Lowest level of an undecomino with free, repulsive and attractive walls

· A · ·
B C D E
F G H I
J K · ·

In the union of these 11 unit squares, a particle has the energy ∫|∇ψ|² + ∮αψ², so that ∂ψ/∂n + αψ = 0 on the boundary. Here α = −2 along the right of K and the top of DE; α = 2 along the bottom of JK, the top of B and the right of EI; and α = 0 (free, or Neumann) on every other wall. Bound the lowest eigenvalue λ, in the continuum, and decide its sign. Also bound s = ∫ψ² over the walls with α = −2, for the normalized ground state.

Bounds are rounded outwards (lower ones down, upper ones up). Gaps and the bounds on s come from the printed numbers.

A constant ψ gives λ ≤ (2×5 − 2×3)/11 = 4/11. Along a straight run of squares, the energy per unit probability is at least the lowest level of an interval with the same length and end coefficients.

direction | runs | length | α at the ends | level ≥
along x | A | 1 | 0, 0 | 0
along x | BCDE, FGHI | 4 | 0, 2 | 0.122
along x | JK | 2 | −2, 0 | −4.006
along y | ACGK | 4 | 0, 2 | 0.122
along y | BFJ | 3 | 2, 2 | 0.631
along y | DH, EI | 2 | −2, 0 | −4.006

No square's two runs are cheaper than D's, so slicing gives λ ≥ −3.884.

From above, try a piecewise bilinear ψ with these corner values:

 ·  2  1  ·  ·
 0  1  5 18  9
 0  1  2  2  1
 0  0  1  1  0
 0  0  0  ·  ·

Summed over A to K, ∫|∇ψ|² = (52 + 6 + 60 + 964 + 1078 + 4 + 12 + 6 + 12 + 0 + 4)/6 = 1099/3 and ∫ψ² = (202 + 12 + 210 + 2080 + 2548 + 4 + 42 + 84 + 42 + 0 + 4)/36 = 1307/9. The integral of ψ² is 1007/3 where α = −2 and 31 where α = 2. So λ ≤ −2187/1307 ≤ −1.673.

Hersch's method gives each shared edge its own number p, and adds p∫ψ² over that edge to the energy on one side and −p∫ψ² on the other, which changes nothing in total. Each square then separates into intervals with these Robin coefficients at their ends (α at walls), and λ is at least the lowest square's level. The table gives each interval's two coefficients and its ground state, with rounded constants and coordinates measured within the square, and adds up the exact levels, each rounded down.

square | x ends: ground state | y ends: ground state | level ≥
A | (0, 0): 1 | (−1.56, 0): cosh(1.67(1−y)) | −2.802
B | (0, −1.93): cosh(2.00x) | (0.03, 2): sin(1.10(1−y) + 0.50) | −4.008 + 1.202 = −2.806
C | (1.93, −2.3): cosh(2.30x + 1.2) | (1.68, 1.56): cos(1.59y − 0.81) | −5.309 + 2.525 = −2.784
D | (2.3, −0.02): sin(1.10x + 0.45) | (1.68, −2): cosh(2.01y + 1.2) | 1.220 − 4.026 = −2.806
E | (0.02, 2): sin(1.09(1−x) + 0.50) | (1.93, −2): cosh(2.00y + 2.0) | 1.188 − 4.006 = −2.818
F | (0, −1.81): cosh(1.89x) | (1.18, −0.03): cos(0.891y − 0.92) | −3.587 + 0.793 = −2.794
G | (1.81, −0.44): sin(0.625x + 0.33) | (−0.08, −1.68): cosh(1.79y − 0.045) | 0.390 − 3.192 = −2.802
H | (0.44, −0.03): cos(0.590x − 0.64) | (0, −1.68): cosh(1.78y) | 0.348 − 3.164 = −2.816
I | (0.03, 2): sin(1.10(1−x) + 0.50) | (0, −1.93): cosh(2.00y) | 1.202 − 4.008 = −2.806
J | (0, −1.06): cosh(1.25x) | (2, −1.18): sinh(1.11y + 0.62) | −1.562 − 1.229 = −2.791
K | (1.06, −2): cosh(2.02x + 0.58) | (2, 0.08): sin(1.13y + 0.51) | −4.089 + 1.272 = −2.817

Hence λ ≥ −2.818, set by E. Subdividing tightens this. Each row below uses the optimal p on its grid for the lower bound, and Rayleigh–Ritz with piecewise biquadratic functions for the upper one. The best trial state's kinetic energy is 4.52. Graded parts grow as 1:3:5:… from both ends.

parts per side | numbers p | functions | lower | upper | gap/kinetic energy | time
1 | 14 | 61 | −2.811 | −2.622 | 4.2% | 10 ms
2 equal | 72 | 209 | −2.767 | −2.699 | 1.5% | 20 ms
4 graded | 320 | 769 | −2.734 | −2.715 | 0.42% | 40 ms
8 graded | 1344 | 2945 | −2.7232 | −2.7187 | 0.10% | 0.1 s
16 graded | 5504 | 11521 | −2.7203 | −2.7191 | 0.027% | 0.7 s

The attraction pulls λ below zero, which the bilinear trial state is the first to prove.

If α = −2 is changed to β, the old ground state shows that the new level is at most −2.7191 + (β + 2)s.

β | lower | upper | hence
−3 | −7.5970 | −7.5946 | s ≤ 4.88
−2.2 | −3.5253 | −3.5231 | s ≤ 4.04
−1.8 | −2.0077 | −2.0057 | s ≥ 3.55
−1 | −0.17830 | −0.17740 | s ≥ 2.54

The best biquadratic trial state has s = 3.80, with 99.9% along the top of DE and 0.1% along the right of K.